Positive operators on three qubits: is (A + B)² ≥ A²?

X, Y, Z are Pauli matrices, and a string is a product of them. Show that A and B are nonnegative, and decide whether (A + B)² ≥ A², as it would be for numbers.
  (a) A = 7 + 4X₁X₂ − 3Y₁Y₂; B = 5 − Z₁Z₂ − 4Z₁X₃
  (b) A = 3 − 2X₁X₂ + Y₁Y₂; B = 4 − Z₁Z₂ − 3Z₁X₃
  (c) A = 5 − 2X₁X₂ − 3Y₁Y₂; B = 4 + 3Z₁Z₂ + Z₁X₃
  (d) A = 3 + X₁X₂ − 2Y₁Y₂; B = 8 + 4Z₁Z₂ + 4Z₁X₃

Bounds are rounded outwards (lower ones down, upper ones up).

(a) A sum Σ aP of mutually anticommuting strings squares to Σ a², so it is at least −√(Σ a²). Splitting the terms into such groups,
  4X₁X₂ − 3Y₁Y₂ ≥ −7 (term by term)
and A ≥ 0. Likewise
  −Z₁Z₂ − 4Z₁X₃ ≥ −5 (term by term)
and B ≥ 0. If A and B commuted, that would settle it. But AB − BA = 32iY₁X₂X₃ + 24iX₁Y₂X₃.

Anticommuting pairs drop out of the symmetric product: AB + BA = 70 − 22Y₁Y₂ + 34X₁X₂ − 14Z₁Z₂ − 56Z₁X₃, and B² = 42 + 8Z₂X₃ − 10Z₁Z₂ − 40Z₁X₃. The question is whether M = (A + B)² − A² = AB + BA + B² = 112 + 2H is nonnegative, where H = −11Y₁Y₂ + 17X₁X₂ − 12Z₁Z₂ − 48Z₁X₃ + 4Z₂X₃.

Take the state (unnormalized, with Z = 1 on ↑):
  5|↑↑↑⟩ + 6|↑↑↓⟩ − 3|↓↓↓⟩ on sites 1, 2 and 3, with ⟨X₁X₂⟩ = −18/35, ⟨Y₁Y₂⟩ = 18/35, ⟨Z₁Z₂⟩ = 1, ⟨Z₁X₃⟩ = ⟨Z₂X₃⟩ = 6/7
This gives ⟨H⟩ = −11·(18/35) + 17·(−18/35) − 12 − 48·(6/7) + 4·(6/7) = −2244/35 ≤ −64.1142. Then ⟨M⟩ = 112 + 2·(−2244/35) = −568/35 ≤ −16.2285, so the inequality is false. M's least eigenvalue (uncertified) is about −16.307.

(b) Grouping the terms,
  −2X₁X₂ + Y₁Y₂ ≥ −3 (term by term)
and A ≥ 0. Likewise
  −Z₁Z₂ − 3Z₁X₃ ≥ −4 (term by term)
and B ≥ 0. But AB − BA = −12iY₁X₂X₃ − 6iX₁Y₂X₃.

Now AB + BA = 24 + 4Y₁Y₂ − 14X₁X₂ − 6Z₁Z₂ − 18Z₁X₃, and B² = 26 + 6Z₂X₃ − 8Z₁Z₂ − 24Z₁X₃. The question is whether M = AB + BA + B² = 50 + 2H is nonnegative, where H = 2Y₁Y₂ − 7X₁X₂ − 7Z₁Z₂ − 21Z₁X₃ + 3Z₂X₃.

Take the state:
  7|↑↑↑⟩ + 6|↑↑↓⟩ + 4|↓↓↑⟩ − |↓↓↓⟩ on sites 1, 2 and 3, with ⟨X₁X₂⟩ = 22/51, ⟨Y₁Y₂⟩ = −22/51, ⟨Z₁Z₂⟩ = 1, ⟨Z₁X₃⟩ = ⟨Z₂X₃⟩ = 46/51
This gives ⟨H⟩ = 2·(−22/51) − 7·(22/51) − 7 − 21·(46/51) + 3·(46/51) = −461/17 ≤ −27.1176. Then ⟨M⟩ = 50 + 2·(−461/17) = −72/17 ≤ −4.2352, so the inequality is false. M's least eigenvalue is about −4.249.

(c) Grouping the terms,
  −2X₁X₂ − 3Y₁Y₂ ≥ −5 (term by term)
and A ≥ 0. Likewise
  3Z₁Z₂ + Z₁X₃ ≥ −4 (term by term)
and B ≥ 0. But AB − BA = 4iY₁X₂X₃ − 6iX₁Y₂X₃.

Now AB + BA = 40 − 12Y₁Y₂ + 2X₁X₂ + 30Z₁Z₂ + 10Z₁X₃, and B² = 26 + 6Z₂X₃ + 24Z₁Z₂ + 8Z₁X₃. The question is whether M = AB + BA + B² = 66 + 2H is nonnegative, where H = −6Y₁Y₂ + X₁X₂ + 27Z₁Z₂ + 9Z₁X₃ + 3Z₂X₃.

Take the state:
  5|↑↓↑⟩ − 3|↑↓↓⟩ + 4|↓↑↑⟩ + |↓↑↓⟩ on sites 1, 2 and 3, with ⟨X₁X₂⟩ = ⟨Y₁Y₂⟩ = 2/3, ⟨Z₁Z₂⟩ = −1, ⟨Z₁X₃⟩ = −38/51, ⟨Z₂X₃⟩ = 38/51
This gives ⟨H⟩ = −6·(2/3) + 2/3 + 27·(−1) + 9·(−38/51) + 3·(38/51) = −1775/51 ≤ −34.8039. Then ⟨M⟩ = 66 + 2·(−1775/51) = −184/51 ≤ −3.6078, so the inequality is false. M's least eigenvalue is about −3.620.

(d) Grouping the terms,
  X₁X₂ − 2Y₁Y₂ ≥ −3 (term by term)
and A ≥ 0. Likewise
  4Z₁Z₂ + 4Z₁X₃ ≥ −8 (term by term)
and B ≥ 0. But AB − BA = −8iY₁X₂X₃ − 16iX₁Y₂X₃.

Now AB + BA = 48 − 40Y₁Y₂ + 32X₁X₂ + 24Z₁Z₂ + 24Z₁X₃, and B² = 96 + 32Z₂X₃ + 64Z₁Z₂ + 64Z₁X₃. The question is whether M = AB + BA + B² = 144 + 8H is nonnegative, where H = −5Y₁Y₂ + 4X₁X₂ + 11Z₁Z₂ + 11Z₁X₃ + 4Z₂X₃.

Take the state:
  |↑↓↑⟩ + 5|↓↑↑⟩ + 5|↓↑↓⟩ on sites 1, 2 and 3, with ⟨X₁X₂⟩ = ⟨Y₁Y₂⟩ = 10/51, ⟨Z₁Z₂⟩ = −1, ⟨Z₁X₃⟩ = −50/51, ⟨Z₂X₃⟩ = 50/51
This gives ⟨H⟩ = −5·(10/51) + 4·(10/51) + 11·(−1) + 11·(−50/51) + 4·(50/51) = −307/17 ≤ −18.0588. Then ⟨M⟩ = 144 + 8·(−307/17) = −8/17 ≤ −0.4705, so the inequality is false. M's least eigenvalue is about −0.569.